The order of the low levels of Li₂He₂⁸⁺ (line with spacings R, 2R/3 and R, R = 1 bohr)

Two electrons move in the continuum around fixed nuclei: Li(1), He(1), Li(2) and He(2) lie on a line in that order, with spacings R, 2R/3 and R, where R = 1. In atomic units Ĥ = h₁ + h₂ + 1/r₁₂, with h = −∇²/2 − 3/r_Li(1) − 2/r_He(1) − 3/r_Li(2) − 2/r_He(2). Energies omit the nuclear repulsion, 6/0.6667 + 2·6/1 + 4/1.6667 + 9/1.6667 + 6/2.6667 ≈ 31.05. The point group is C∞v, of whose rotations about the z axis only multiples of 45° are used to sort the states. Levels are numbered 1¹Σ⁺, 2¹Σ⁺, … in each sector. How much of their order can be proved?

Bounds are rounded outwards (lower ones down, upper ones up). Gaps come from the printed numbers.

The states of h below −2.35 are counted by the eigenvalues above 1 of its Birman–Schwinger kernel. Expanding that in 2024 Sturmians, with a bound on the rest, shows that eigenvalue number 29 is at most 0.987, so there are only 28: 10×σ + 5×π + 3×δ + φ. Gaussian orbitals |i⟩ approximate those, and 3×π + 5×σ + δ more allow for correlation. Bounds on their residuals prove h ≥ Σ eᵢ|i⟩⟨i| − 2.35(1 − P), where P projects on all 41. These are the main ones used below, with their radius about the centre of charge, their mean inverse distance from each kind of centre (which shows where they sit) and their e:

orbital | √⟨r²⟩ | ⟨1/r_Li(1)⟩ | ⟨1/r_He(1)⟩ | ⟨1/r_Li(2)⟩ | ⟨1/r_He(2)⟩ | e
1σ | 0.617 | 0.74 | 1.95 | 2.82 | 0.87 | −11.580
2σ | 1.14 | 2.44 | 1.29 | 1.04 | 0.54 | −9.359
3σ | 1.19 | 1.27 | 1.48 | 1.21 | 1.30 | −7.573
1π | 1.09 | 0.71 | 1.13 | 1.12 | 0.67 | −6.094
4σ | 1.4 | 0.85 | 1.11 | 1.45 | 1.57 | −6.088

Without repulsion a configuration has its bare energy, the sum of its e. A state with an electron outside P is only known to lie above −11.580 − 2.35 = −13.930, a ceiling on every bound from these orbitals. Bazley's projection restores part of the repulsion: by Cauchy–Schwarz, 1/r₁₂ is at least the operator that is (Q r₁₂ Q)⁻¹ on a set Q of configurations and 0 elsewhere, so that replacement lowers every level. Here Q holds all 1681 products, and the true Ĥ in the same space gives upper bounds (32 s). Each gap is relative to the level's distance below the one-electron ion at −11.566.

level | leading configuration (uncertified) | its bare energy | lower | upper | gap
1¹Σ⁺ | (1σ)² 95% | −11.580 − 11.580 = −23.160 | −21.558 | −21.427 | 1.3%
1³Σ⁺ | 1σ 2σ 99% | −11.580 − 9.359 = −20.939 | −20.173 | −20.142 | 0.36%
2¹Σ⁺ | 1σ 2σ 92% | −11.580 − 9.359 = −20.939 | −19.926 | −19.854 | 0.87%
2³Σ⁺ | 1σ 3σ 98% | −11.580 − 7.573 = −19.153 | −18.249 | −18.206 | 0.65%
3¹Σ⁺ | 1σ 3σ 89% | −11.580 − 7.573 = −19.153 | −18.008 | −17.905 | 1.6%
4¹Σ⁺ | (2σ)² 88% | −9.359 − 9.359 = −18.718 | −17.414 | −17.313 | 1.8%
3³Σ⁺ | 1σ 4σ 98% | −11.580 − 6.088 = −17.668 | −16.804 | −16.757 | 0.91%
1³Π | 1σ 1π 98% | −11.580 − 6.094 = −17.674 | −16.756 | −16.726 | 0.58%
1¹Π | 1σ 1π 96% | −11.580 − 6.094 = −17.674 | −16.616 | −16.558 | 1.2%
5¹Σ⁺ | 1σ 4σ 88% | −11.580 − 6.088 = −17.668 | −16.586 | −16.457 | 2.6%
4³Σ⁺ | 2σ 3σ 97% | −9.359 − 7.573 = −16.932 | −16.247 | −16.216 | 0.67%

The same calculation puts every other level at −15.846 or above, so exactly 5·1 + 1·2 + 4·3 + 1·6 = 25 states lie lower, counting each level's spin and spatial degeneracy. The proved order is 1¹Σ⁺ < 1³Σ⁺ < 2¹Σ⁺ < 2³Σ⁺ < 3¹Σ⁺ < 4¹Σ⁺ < 3³Σ⁺ < 1³Π < {1¹Π, 5¹Σ⁺} < 4³Σ⁺, with overlapping enclosures in braces.

Separate Temple–Lehmann bounds with correlated Gaussians narrow 1¹Σ⁺ to [−21.435236, −21.434742], 1³Σ⁺ to [−20.144148, −20.143759], 2¹Σ⁺ to [−19.8597, −19.8581] and 1³Π to [−16.73039, −16.72833].

Where one configuration makes up at least half of both a triplet and a singlet of the same symmetry, the best of these enclosures test Hund's rule. The means are those of the pure configuration in each spin:

configuration | levels | ⟨r₁₂⟩ | ⟨1/r₁₂⟩ | singlet − triplet | lower level
1σ 2σ | 1³Σ⁺, 2¹Σ⁺ | 1.43, 1.22 | 0.798, 1.14 | [0.284059, 0.286048] | triplet
1σ 3σ | 2³Σ⁺, 3¹Σ⁺ | 1.25, 1.11 | 0.942, 1.31 | [0.198, 0.344] | triplet
1σ 4σ | 3³Σ⁺, 5¹Σ⁺ | 1.32, 1.27 | 0.904, 1.22 | [0.171, 0.347] | triplet
1σ 1π | 1³Π, 1¹Π | 1.21, 1.08 | 0.970, 1.20 | [0.11233, 0.17239] | triplet